A lower bound on the ³S° energy of Ba⁵⁰⁺ from three moments of the distance between electrons

In Ba⁵⁰⁺, N = 6 electrons move around a fixed nucleus of charge Z = 56. In atomic units their nonrelativistic Hamiltonian is H = Σ h_i + Σ 1/r_ij, with h = −½∇² − Z/r and the second sum over the 15 pairs. We bound E, the lowest energy with total spin S = 1, orbital angular momentum L = 0 and odd parity, in the continuum and not just in a basis set. H conserves those and the z components of S and L, so we fix them all. States and levels of H always mean those of this sector. Working is shown rounded, but the final bounds have been verified in interval arithmetic from the exact integrals. Bounds on E are rounded outwards, and the windows between them come from the printed numbers. Some other working uses unrounded values, so its last digits may not match, and a number printed as zero may only be small.

Shells and pairs
The levels of h are −Z²/2n², which is −1568 for the K shell (1s) and −392 for the L shell (2s and 2p). Call everything orthogonal to them external, or X. There h ≥ −Z²/18 = −174.2. The lowest occupation of the shells is K²L⁴, with a one-electron energy of −(3/2)Z² = −4704. Its only ³S° term comes from the configuration 1s² 2s 2p³.

The mean of any function of r₁₂ in a pair state is a combination of the direct and exchange radial integrals F^k and G^k of its k-th Legendre component. For Z = 1 these are:
integral | r₁₂ | 1/r₁₂ | 1/r₁₂²
F⁰(1s,1s) | 35/16 | 5/8 | 2/3
F⁰(1s,2s) | 1007/162 | 17/81 | 0.09007
G⁰(1s,2s) | −896/19683 | 16/729 | 512/10935
F⁰(1s,2p) | 2549/486 | 59/243 | 0.08833
G¹(1s,2p) | −896/2187 | 112/2187 | 256/3645
F⁰(2s,2s) | 2167/256 | 77/512 | 4/105
F⁰(2s,2p) | 2001/256 | 83/512 | 17/420
G¹(2s,2p) | −837/256 | 45/512 | 3/56
F⁰(2p,2p) | 1815/256 | 93/512 | 11/210
F²(2p,2p) | −165/256 | 45/512 | 2/21

They scale as 1/Z, Z and Z². Here are the pair states at Z = 56, with the mean number of pairs that the ³S° term has in each.
pair | number | integrals | ⟨r₁₂⟩ | ⟨1/r₁₂⟩ | ⟨1/r₁₂²⟩
1s² ¹S | 1 | F⁰ | 0.03906 | 35.00 | 2091
1s2s ¹S | 1/2 | F⁰ + G⁰ | 0.1102 | 12.98 | 429.3
1s2s ³S | 3/2 | F⁰ − G⁰ | 0.1118 | 10.52 | 135.6
1s2p ¹P° | 3/2 | F⁰ + (1/3)G¹ | 0.09122 | 14.55 | 350.4
1s2p ³P° | 9/2 | F⁰ − (1/3)G¹ | 0.09610 | 12.64 | 203.6
2s² ¹S | 0 | F⁰ | 0.1512 | 8.422 | 119.5
2s2p ¹P° | 2 | F⁰ + (1/3)G¹ | 0.1201 | 10.72 | 182.9
2s2p ³P° | 1 | F⁰ − (1/3)G¹ | 0.1590 | 7.438 | 70.93
2p² ¹S | 0 | F⁰ + (2/5)F² | 0.1220 | 12.14 | 283.7
2p² ³P | 3 | F⁰ − (1/5)F² | 0.1289 | 9.188 | 104.5
2p² ¹D | 0 | F⁰ + (1/25)F² | 0.1261 | 10.37 | 176.2
The pairs 2s² ¹S and 2p² ¹S have the same symmetry. The element between them, −G¹(2s,2p)/√3, is 0.03371 for r₁₂ and −2.842 for 1/r₁₂.

The upper bound
Summed over the pairs, the repulsion is 35.00 + (1/2)·12.98 + (3/2)·10.52 + (3/2)·14.55 + (9/2)·12.64 + 2·10.72 + 7.438 + 3·9.188 = 192.4, so the hydrogenic state has the energy −4511.6. With Z − q in place of Z in its orbitals, it has −(3/2)(Z² − q²) + 3.436(Z − q). That is least at q = 1.15, and gives E ≤ −4513.5. Hydrogenic orbitals with the separate charges 55.6 for 1s, 54.3 for 2s and 53.5 for 2p, made orthogonal in order of n, give E ≤ −4514.8.

A first lower bound
Bazley's inequality says that 1/r₁₂ ≥ Π(Π r₁₂ Π)⁻¹Π for any projector Π on pair states. For each pair we may choose Π according to where the other electrons are, since that commutes with everything that acts on the pair. Take Π to project on the KK, KL or LL pair states, whichever makes the number of K electrons 2. The resulting Hamiltonian conserves the occupation of the shells. With two K electrons, each pair within the K and L shells keeps a repulsion of 1/⟨r₁₂⟩. The exception is 2s² ¹S with 2p² ¹S, whose 2 × 2 matrix has to be inverted. That gives them 7.050 and 8.735, with −1.948 between them. All other pairs keep nothing.

In K²L⁴ the repulsion kept is 25.60 + (1/2)·9.075 + (3/2)·8.943 + (3/2)·10.96 + (9/2)·10.41 + 2·8.325 + 6.288 + 3·7.758 = 153.0, which gives an energy of −4551.0. In K²L³X, the K and L electrons must have spin 1/2 or 3/2. Of such terms, 1s² 2s² 2p with 1s² 2p³ ²P° keeps the least repulsion, 25.60 + 9.075 + 3·8.943 + (1/2)·10.96 + (3/2)·10.41 + 7.050 + (1/2)·8.325 + (3/2)·6.288 = 103.2 in 1s² 2s² 2p, likewise 112.9 in 1s² 2p³, and −1.6 between them. The lower eigenvalue of that matrix is 103.0. In the same way, each other occupation that occurs in the sector has a floor under its energy.
occupation | one-electron energy ≥ | lowest term | repulsion kept | floor
K²L³X | −4486.2 | 1s² 2s² 2p with 1s² 2p³ ²P° | 103.0 | −4383.2
K²L²X² | −4268.4 | 1s² 2s² with 1s² 2p² ¹S | 68.1 | −4200.3
KL⁵ | −3528.0 | – | 0 | −3528.0
KL⁴X | −3310.2 | – | 0 | −3310.2
KL³X² | −3092.4 | – | 0 | −3092.4
L⁵X | −2134.2 | – | 0 | −2134.2
L⁴X² | −1916.4 | – | 0 | −1916.4
Of the remaining occupations that symmetry doesn't rule out, K²LX³ has the lowest floor, −4007.1.
Every floor is higher, so E ≥ −4551.0.

Spending the spare energy
The other occupations have energy to spare, and we can trade it for more repulsion in the lowest one. Write V = 1/r₁₂, W = Π(Π r₁₂ Π)⁻¹Π and Q = 1 − Π. Bazley's inequality loses Δ = ΠVΠ − W. For any operator Y, expanding (1 − r₁₂Y)†V(1 − r₁₂Y) ≥ 0 gives V ≥ Y + Y† − Y†r₁₂Y. With Y = (1 − τ)W + τVΠ, that is V ≥ ΠVΠ − (1 − τ)²Δ + τ(QVΠ + ΠVQ). The last term takes the pair out of Π, and we remove it by completing a square with any κ > 0:
V ≥ ΠVΠ − (1 − τ)²Δ − τ²σ²/κ − κQ, where σ² = ΠV²Π − (ΠVΠ)².
The best τ is Δκ/(Δκ + σ²), which recovers τΔ. In return, a pair that is outside Π now attracts with strength κ. We use this only where the other electrons' shells are those of K²L⁴ less a pair in Π, with its own κ and τ for KK, KL and LL pairs, and keep Bazley's inequality elsewhere.

For example, 1s2p ³P° has Δ = 12.64 − 1/0.09610 = 2.23 and σ² = 203.6 − 12.64² = 43.8. For small κ a class of pairs recovers about κΔ²/σ². Summed over the pairs:
pairs | Δ | σ² | Δ²/σ²
KK | 9.40 | 866 | 0.10
KL | 19.8 | 573 | 0.68
LL | 10.2 | 212 | 0.49

Each other occupation pays for every pair whose removal leaves the same shells as removing a pair from K²L⁴. Its spare energy, the height of its floor above −4551.0, has to cover both that payment and the gain in the bound.
occupation | spare energy | payment
K²L³X | 167.7 | 2κ_KL + 3κ_LL
K²L²X² | 350.6 | κ_LL
KL⁵ | 1023 | 5κ_KK + 10κ_KL
KL⁴X | 1241 | κ_KK + 4κ_KL
KL³X² | 1459 | κ_KL
L⁵X | 2417 | 5κ_KK
L⁴X² | 2635 | κ_KK

The occupation with the least to spare for each payment is K²L³X. A unit of its spare energy buys at first 0.68/2 = 0.34 from KL pairs or 0.49/3 = 0.16 from LL pairs. It pays nothing for KK pairs, so only the other occupations limit κ_KK. We optimize the prices in several forms, to two digits, and note which occupation has the least left over.
form | κ_KK | κ_KL | κ_LL | least left over | gain
all equal | 29 | 29 | 29 | K²L³X | 18.1
only KK pairs | 200 | 0 | 0 | KL⁵ | 6.4
only KK and KL pairs | 71 | 65 | 0 | KL⁵ | 17.8
only KK and LL pairs | 200 | 0 | 51 | K²L³X | 13.7
all free | 120 | 40 | 21 | KL⁵ | 21.9

The proof
KK pairs: σ²/κ is 866/120 = 7.21, so take τ = 0.57 ≈ 9.40/(9.40 + 7.21). The loss is 0.43²·9.40 + 0.57²·7.21 = 4.08.
KL pairs: σ²/κ is 573/40 = 14.3, so take τ = 0.58 ≈ 19.8/(19.8 + 14.3). The loss is 0.42²·19.8 + 0.58²·14.3 = 8.30.
LL pairs: σ²/κ is 212/21 = 10.1, so take τ = 0.50 ≈ 10.2/(10.2 + 10.1). The loss is 0.50²·10.2 + 0.50²·10.1 = 5.08.
So K²L⁴ keeps a repulsion of 192.4 − 17.4 = 175.0, for an energy of −4529.0. After paying, the lowest other floors are −3528.0 − 5·120 − 10·40 = −4528.0 for KL⁵, −4383.2 − 2·40 − 3·21 = −4526.2 for K²L³X and −4200.3 − 21 = −4221.3 for K²L²X².

Result
−4529.1 ≤ E ≤ −4514.8. The window of 14.3 is 7.4% of the hydrogenic state's repulsion, where Bazley's inequality alone left 36.2.